LiH₃⁵⁺ as a tall trigonal pyramid: a lower bound from the local energy, built term by term

An electron moves around these fixed nuclei, with positions (x, y, z) in bohr:
  1: charge 3 at (0, 0, 0.06)
  2: charge 1 at (0.277, 0, −0.54)
  3: charge 1 at (−0.139, 0.24, −0.54)
  4: charge 1 at (−0.139, −0.24, −0.54)
E is the ground-state energy. In atomic units, without the constant repulsion between the nuclei, H = −∇²/2 + V, where V is the sum over the nuclei of −(charge)/(distance from the nucleus). Write Δ for ∇².
A variational calculation with many Gaussians gives E ≈ −9.360 (computed). The task is to prove a lower bound without a basis set.

Terms that are alike share a coefficient, and are written as sums:
  Σ is over all the nuclei
  Σ_A is over nucleus 1
  Σ_B is over nuclei 2, 3 and 4
  Σ_K is over the pairs (2, 3), (2, 4) and (3, 4), 0.48 apart
  Σ_L is over the pairs (1, 2), (1, 3) and (1, 4), 0.66 apart
  Σ_T is over the triple (2, 3, 4)
  Σ_U is over the triples (1, 2, 3), (1, 2, 4) and (1, 3, 4)
Inside a sum, a, b and d are the electron's distances from the first, second and third nucleus. So |∇a| = 1 and Δa = 2/a, and c = ∇a·∇b is the cosine of the angle between the directions to the two nuclei. Also r² = x² + y² + z².

The local energy of φ = exp(−S) is
  W = Hφ/φ = V + ΔS/2 − |∇S|²/2.
For any state ψ, integration by parts gives ⟨ψ|H − W|ψ⟩ = ∫|∇ψ − ψ∇φ/φ|²/2 ≥ 0, so E ≥ inf W (Barta's inequality). Here S must be finite inside the region. It may have cusps, but no kink across a surface, which would add a delta function to W. W is concave in the coefficients of S, so optimizing them is a convex problem with one constraint for each configuration, and only a few constraints are active. Adding a multiple of f to S changes W at the rate Δf/2 − ∇S·∇f. It can raise the best bound by at most its coefficient times the sum of these rates, weighted by the active constraints' Lagrange multipliers. Limits are for ε → 0⁺. Where W diverges, the constraint is that its leading coefficient is not negative, and the rates are those of that coefficient. The rates use the printed coefficients. Multipliers and optimized values are only computed. The multipliers add up to 1, apart from those where W diverges, and negligible ones are left out. “Proved” means that W ≥ the bound was verified for all configurations by interval arithmetic on boxes, with 1/r as a coordinate far away, and with each pole bounded through its coefficient. Proved bounds are rounded down, and the gaps and their percentages come from the bounds and E as printed.

Start with S = α Σ_A(a) + β Σ_B(a), a product of orbitals on all the nuclei. W's poles at the nuclei must not be negative, so α ≥ 3 and β ≥ 1. But far away all the ∇a are parallel, so |∇S|² tends to at least 36, and the best bound is only −18. S needs each cusp only near its own nucleus.

Each new term comes from a scan of simple ones, with additive constants sized from the variational calculation. Every candidate in turn is added, with all the coefficients roughly optimized, and one is picked by how close its bound comes to the computed E, with a penalty for a long formula. The other candidates shown are sampled afterwards, favouring those that gain, but leaving out any that beat it or nearly tie. Pairs of the candidates shown are tried too, though some may be skipped. A pair is kept only if it looks clearly better than those tried that include the term picked and have no tiny coefficient. The search also tries dropping a term that it added earlier, or changing any additive constant in it. These tries are reported only when they are adopted.

Round 1. About 160 candidates are tried for a term γf, including these:
  f = ln(5 Σ_A(exp(−1.5a)) + Σ_B(exp(−1.5a))).
  f = Σ_K(ab/(a + b)), Δf = Σ_K(2a/(b(a + b)) + 2b/(a(a + b)) + 2c/(a + b) − 2a(2 + c)/(a + b)² − 2b(2 + c)/(a + b)² + 4ab(1 + c)/(a + b)³).
  f = Σ_A(ln(0.5 + a)), Δf = Σ_A(2/(a(0.5 + a)) − 1/(0.5 + a)²).
  f = Σ_A(ln(1 + a)), Δf = Σ_A(2/(a(1 + a)) − 1/(1 + a)²).
  f = Σ_K((a − b)²/(a + b)²), Δf = Σ_K(4(a − b)/(a(a + b)²) − 4(a − b)/(b(a + b)²) + 4(1 − c)/(a + b)² − 4(a − b)²/(a(a + b)³) − 4(a − b)²/(b(a + b)³) + 12(1 + c)(a − b)²/(a + b)⁴).
With all the coefficients optimized again:
  f | best γ | bound
  ln(5 Σ_A(exp(−1.5a)) + Σ_B(exp(−1.5a))) | −2.7 | −9.56
  Σ_K(ab/(a + b)) | 0.64 | −13.34
  Σ_A(ln(0.5 + a)) | 0.12 | −17.10
  Σ_A(ln(1 + a)) | 0.41 | −17.11
  Σ_K((a − b)²/(a + b)²) | −0.056 | −14.02
Keep ln(5 Σ_A(exp(−1.5a)) + Σ_B(exp(−1.5a))), so that S = α Σ_A(a) + β Σ_B(a) + γ ln(5 Σ_A(exp(−1.5a)) + Σ_B(exp(−1.5a))).
With γ = −2.7, β = 0 and α = −0.22, E ≥ −9.57 is proved, which leaves a gap of 0.21 to the computed E.
At the optimum, the active constraints are:
  (1) (0.14, 0.24, 0.02), 0.28 from nucleus 1: multiplier 0.77
  (2) (0.4, 0, −0.63), 0.15 from nucleus 2: multiplier 0.18
  (3) (0.17, 0.3, −0.41), 0.34 from nuclei 2 and 3: multiplier 0.05

Round 2. About 150 candidates are tried for a term δf, including these:
  f = ln(Σ(1/(1 + a)²)), for which, with m for the sum, ∇m = Σ((−2/(1 + a)³)∇a), Δm = Σ(6/(1 + a)⁴ − 4/(a(1 + a)³)) and Δf = Δm/m − |∇m|²/m².
  f = Σ_L((a − b)⁴), Δf = Σ_L(8(a − b)³/a − 8(a − b)³/b + 24(1 − c)(a − b)²).
  f = Σ_L(1/(a + b)), Δf = Σ_L(−2/(a(a + b)²) − 2/(b(a + b)²) + 4(1 + c)/(a + b)³).
  f = Σ_L(ln(a + b)), Δf = Σ_L(2/(a(a + b)) + 2/(b(a + b)) − 2(1 + c)/(a + b)²).
  f = Σ_B(√(0.5 + a²)), Δf = Σ_B(3/√(0.5 + a²) − a²/((0.5 + a²)√(0.5 + a²))).
With all the coefficients optimized again:
  f | rates at (1), (2), (3) | weighted sum | best δ | bound
  ln(Σ(1/(1 + a)²)) | 0.55, −0.52, −0.31 | 0.31 | 0.36 | −9.490
  Σ_L((a − b)⁴) | 2.9, −4.7, 1.1 | 1.4 | 0.0054 | −9.554
  Σ_L(1/(a + b)) | 6.7, 8.9, 4.8 | 7.0 | 0.015 | −9.471
  Σ_L(ln(a + b)) | −2.6, −7.1, −1.7 | −3.4 | −0.037 | −9.457
  Σ_B(√(0.5 + a²)) | 0.51, 0.56, 2.5 | 0.62 | 0.068 | −9.537
Keep Σ_L(ln(a + b)), so that S = α Σ_A(a) + β Σ_B(a) + γ ln(5 Σ_A(exp(−1.5a)) + Σ_B(exp(−1.5a))) + δ Σ_L(ln(a + b)).
With δ = −0.037, γ = −2.74, β = 0.048 and α = −0.175, E ≥ −9.458 is proved, which leaves a gap of 0.098.
At the optimum, the active constraints are:
  (1) (0.124, 0.215, 0.133), 0.26 from nucleus 1: multiplier 0.4
  (2) (0.49, 0, −0.67), 0.25 from nucleus 2: multiplier 0.37
  (3) (0, 0, −0.14), 0.20 from nucleus 1: multiplier 0.15
  (4) (0, 0, −0.23), 0.29 from nucleus 1: multiplier 0.08

Round 3. About 150 candidates are tried for a term ηf, including these:
  f = Σ_U(abd/(a + b + d)²).
  f = Σ_A(√(0.05 + a²)), Δf = Σ_A(3/√(0.05 + a²) − a²/((0.05 + a²)√(0.05 + a²))).
  f = Σ_K((a − b)²/(a + b)²).
  f = ln(Σ(1/(1 + a))), for which, with m for the sum, ∇m = Σ((−1/(1 + a)²)∇a), Δm = Σ(2/(1 + a)³ − 2/(a(1 + a)²)) and Δf = Δm/m − |∇m|²/m².
  f = Σ_A(1/(0.5 + a²)), Δf = Σ_A(8a²/(0.5 + a²)³ − 6/(0.5 + a²)²).
  f = Σ_T(ln(a + b + d)).
With all the coefficients optimized again:
  f | rates at (1), (2), (3), (4) | weighted sum | best η | bound
  Σ_U(abd/(a + b + d)²) | −0.26, −0.39, 0.089, −0.37 | −0.26 | −0.11 | −9.441
  Σ_A(√(0.05 + a²)) | 0.96, −2.2, 3.1, 2.1 | 0.20 | 0.031 | −9.451
  Σ_K((a − b)²/(a + b)²) | 0.30, 3.6, 3.1, 5.8 | 2.4 | 0.0038 | −9.449
  ln(Σ(1/(1 + a))) | 0.56, 0.86, −1.9, −1.7 | 0.12 | 0.48 | −9.424
  Σ_A(1/(0.5 + a²)) | −2.4, 3.4, −7.0, −4.7 | −1.1 | −0.015 | −9.446
  Σ_T(ln(a + b + d)) | −2.2, −3.3, 5.6, 6.7 | −0.73 | −0.0066 | −9.454
Keep ln(Σ(1/(1 + a))), so that S = α Σ_A(a) + β Σ_B(a) + γ ln(5 Σ_A(exp(−1.5a)) + Σ_B(exp(−1.5a))) + δ Σ_L(ln(a + b)) + η ln(Σ(1/(1 + a))).
With η = 0.5, δ = −0.0248, γ = −2.91, β = 0.085 and α = −0.278, E ≥ −9.427 is proved, which leaves a gap of 0.067.
At the optimum, the active constraints are:
  (1) (0.13, 0.22, 0.24), 0.31 from nucleus 1: multiplier 0.52
  (2) (0, 0, −0.34), 0.34 from nuclei 2, 3 and 4: multiplier 0.31
  (3) (0.47, 0, −0.59), 0.20 from nucleus 2: multiplier 0.16
  (4) (0.2/ε, 0, 1/ε), far away: multiplier 0.01
  (5) (ε, 0, 0.06), on nucleus 1: εW → α − 1.23γ + 4.54δ − 0.356η − 3 (to three digits), multiplier 0.23

Round 4. About 140 candidates are tried for a term ζf, including these:
  f = Σ_K(ln(0.05 + (a − b)²)), Δf = Σ_K(4(a − b)/(a(0.05 + (a − b)²)) − 4(a − b)/(b(0.05 + (a − b)²)) + 4(1 − c)/(0.05 + (a − b)²) + 8(a − b)²(c − 1)/(0.05 + (a − b)²)²).
  f = z²/(0.05 + r²), Δf = 2/(0.05 + r²) − 14z²/(0.05 + r²)² + 8r²z²/(0.05 + r²)³.
  f = Σ_K(1/(0.2 + ab)), Δf = Σ_K(−2a/(b(0.2 + ab)²) − 2b/(a(0.2 + ab)²) − 2c/(0.2 + ab)² + 2a²/(0.2 + ab)³ + 2b²/(0.2 + ab)³ + 4abc/(0.2 + ab)³).
  f = Σ_L(1/(a² + b²)), Δf = Σ_L(−12/(a² + b²)² + 8a²/(a² + b²)³ + 8b²/(a² + b²)³ + 16abc/(a² + b²)³).
With all the coefficients optimized again:
  f | rates at (1), (2), (3), (4), (5) | weighted sum | best ζ | bound
  Σ_K(ln(0.05 + (a − b)²)) | 4.2, 120, −12, 0, 0 | 37 | 0.00079 | −9.411
  z²/(0.05 + r²) | −4.3, −13, −0.30, 0, 0 | −6.3 | −0.0036 | −9.418
  Σ_K(1/(0.2 + ab)) | 18, −53, 17, 0, 0 | −4.4 | −0.00048 | −9.423
  Σ_L(1/(a² + b²)) | 32, −150, 29, 0, 0 | −25 | −0.00073 | −9.417
Keep Σ_K(ln(0.05 + (a − b)²)), so that S = α Σ_A(a) + β Σ_B(a) + γ ln(5 Σ_A(exp(−1.5a)) + Σ_B(exp(−1.5a))) + δ Σ_L(ln(a + b)) + η ln(Σ(1/(1 + a))) + ζ Σ_K(ln(0.05 + (a − b)²)).
With ζ = 0.0008, η = 0.47, δ = −0.028, γ = −2.92, β = 0.0805 and α = −0.287, E ≥ −9.413 is proved, which leaves a gap of 0.053.
At the optimum, the active constraints are:
  (1) (0.28, 0.24, 0.13), 0.38 from nucleus 1: multiplier 0.546
  (2) (0.13, 0.02, −0.31), 0.27 from nucleus 2: multiplier 0.26
  (3) (0.47, 0, −0.57), 0.20 from nucleus 2: multiplier 0.19
  (4) (0.2/ε, 0, 1/ε), far away: multiplier 0.004
  (5) (ε, 0, 0.06), on nucleus 1: εW → α − 1.23γ + 4.54δ − 0.356η − 3 (to three digits), multiplier 0.5

Round 5. About 130 candidates are tried for a term κf, including these:
  f = 1/Σ(a), for which, with m for the sum, ∇m = Σ((1)∇a), Δm = Σ(2/a) and Δf = 2|∇m|²/m³ − Δm/m².
  f = Σ_K(ln(0.2 + (a − b)²)), Δf = Σ_K(4(a − b)/(a(0.2 + (a − b)²)) − 4(a − b)/(b(0.2 + (a − b)²)) + 4(1 − c)/(0.2 + (a − b)²) + 8(a − b)²(c − 1)/(0.2 + (a − b)²)²).
  f = Σ_B(ln(0.2 + a²)), Δf = Σ_B(6/(0.2 + a²) − 4a²/(0.2 + a²)²).
  f = Σ_B(ln(0.05 + a²)), Δf = Σ_B(6/(0.05 + a²) − 4a²/(0.05 + a²)²).
  f = Σ_A(ln(0.05 + a²)), Δf = Σ_A(6/(0.05 + a²) − 4a²/(0.05 + a²)²).
  f = Σ_K(1/(0.05 + ab)), Δf = Σ_K(−2a/(b(0.05 + ab)²) − 2b/(a(0.05 + ab)²) − 2c/(0.05 + ab)² + 2a²/(0.05 + ab)³ + 2b²/(0.05 + ab)³ + 4abc/(0.05 + ab)³).
  f = ln(1.5 Σ_A(exp(−3a)) + Σ_B(exp(−3a))).
With all the coefficients optimized again:
  f | rates at (1), (2), (3), (4), (5) | weighted sum | best κ | bound
  1/Σ(a) | 1.2, −4.1, 1.6, 0, −0.25 | −0.23 | −0.010 | −9.410
  Σ_K(ln(0.2 + (a − b)²)) | −0.55, 11, −12, 0, 0 | 0.28 | no gain (meaning under about 1% of what is left to gain)
  Σ_B(ln(0.2 + a²)) | −9.3, 22, −1.1, 0, 0 | 0.43 | 0.0069 | −9.410
  Σ_B(ln(0.05 + a²)) | −13, 33, −1.3, 0, 0 | 1.2 | 0.0017 | −9.411
  Σ_A(ln(0.05 + a²)) | −5.6, 2.0, −5.7, 0, 0 | −3.6 | −0.0031 | −9.403
  Σ_K(1/(0.05 + ab)) | 29, −90, 150, 0, 0 | 21 | 0.000039 | −9.411
  ln(1.5 Σ_A(exp(−3a)) + Σ_B(exp(−3a))) | 3.83, −4.11, −0.578, 13.0, −2.35 | −0.21 | −0.064 | −9.406
Keep Σ_A(ln(0.05 + a²)), so that S = α Σ_A(a) + β Σ_B(a) + γ ln(5 Σ_A(exp(−1.5a)) + Σ_B(exp(−1.5a))) + δ Σ_L(ln(a + b)) + η ln(Σ(1/(1 + a))) + ζ Σ_K(ln(0.05 + (a − b)²)) + κ Σ_A(ln(0.05 + a²)).
With κ = −0.003, ζ = 0.001, η = 0.44, δ = −0.03, γ = −2.91, β = 0.0806 and α = −0.273, E ≥ −9.405 is proved, which leaves a gap of 0.045.
At the optimum, the active constraints are:
  (1) (0.23, 0.15, 0.11), 0.28 from nucleus 1: multiplier 0.438
  (2) (0.5, 0, −0.59), 0.23 from nucleus 2: multiplier 0.29
  (3) (0.146, 0.026, −0.297), 0.28 from nucleus 2: multiplier 0.2
  (4) (0, 0, −0.03), 0.090 from nucleus 1: multiplier 0.04
  (5) (0.2/ε, 0, 1/ε), far away: multiplier 0.03
  (6) (0.16, 0.04, 0.1), 0.17 from nucleus 1: multiplier 0.002

Round 6. About 120 candidates are tried for a term νf, including these:
  f = ln(0.2 Σ_A(exp(−4a)) + Σ_B(exp(−4a))).
  f = Σ_K((a − b)²), Δf = Σ_K(12 − 4a/b − 4b/a − 4c).
  f = ln(1.5 Σ_A(exp(−4a)) + Σ_B(exp(−4a))).
  f = ln(Σ(1/(0.2 + a))), for which, with m for the sum, ∇m = Σ((−1/(0.2 + a)²)∇a), Δm = Σ(2/(0.2 + a)³ − 2/(a(0.2 + a)²)) and Δf = Δm/m − |∇m|²/m².
With all the coefficients optimized again:
  f | rates at (1), (2), (3), (4), (5), (6) | weighted sum | best ν | bound
  ln(0.2 Σ_A(exp(−4a)) + Σ_B(exp(−4a))) | 4.2, −0.96, −8.7, −14, 17, 0.061 | −0.23 | −0.0056 | −9.403
  Σ_K((a − b)²) | 0.21, −3.8, 2.4, 2.1, 0, 0.64 | −0.44 | −0.0043 | −9.402
  ln(1.5 Σ_A(exp(−4a)) + Σ_B(exp(−4a))) | 1.7, 0.10, −3.6, −26, 17, −6.6 | −0.49 | −0.021 | −9.397
  ln(Σ(1/(0.2 + a))) | 2.0, 1.9, −2.2, −11, 0, −0.092 | 0.55 | 0.014 | −9.399
Keep ln(1.5 Σ_A(exp(−4a)) + Σ_B(exp(−4a))), so that S = α Σ_A(a) + β Σ_B(a) + γ ln(5 Σ_A(exp(−1.5a)) + Σ_B(exp(−1.5a))) + δ Σ_L(ln(a + b)) + η ln(Σ(1/(1 + a))) + ζ Σ_K(ln(0.05 + (a − b)²)) + κ Σ_A(ln(0.05 + a²)) + ν ln(1.5 Σ_A(exp(−4a)) + Σ_B(exp(−4a))).
With ν = −0.02, κ = −0.004, ζ = 0.0015, η = 0.42, δ = −0.032, γ = −2.726, β = 0.094 and α = −0.116, E ≥ −9.399 is proved, which leaves a gap of 0.039.

So far, S = −0.116 Σ_A(a) + 0.094 Σ_B(a) − 2.726 ln(5 Σ_A(exp(−1.5a)) + Σ_B(exp(−1.5a))) − 0.032 Σ_L(ln(a + b)) + 0.42 ln(Σ(1/(1 + a))) + 0.0015 Σ_K(ln(0.05 + (a − b)²)) − 0.004 Σ_A(ln(0.05 + a²)) − 0.02 ln(1.5 Σ_A(exp(−4a)) + Σ_B(exp(−4a)))
gives E ≥ −9.399. The gap is 0.42% of the binding energy, −E.

The search went further. Those steps are left out, as each gained little or was not proved, but they did lead to a better bound. The best one proved is E ≥ −9.394, which leaves a gap of 0.034, and comes from
  S = −0.077 Σ_A(a) + 0.0903 Σ_B(a) − 2.68 ln(5 Σ_A(exp(−1.5a)) + Σ_B(exp(−1.5a))) − 0.0286 Σ_L(ln(a + b)) + 0.42 ln(Σ(1/(1 + a))) + 0.001 Σ_K(ln(0.05 + (a − b)²)) − 0.006 Σ_A(ln(0.05 + a²)) − 0.03 ln(1.5 Σ_A(exp(−4a)) + Σ_B(exp(−4a))) + 0.0017 ln(Σ(1/(0.2 + a)⁴)).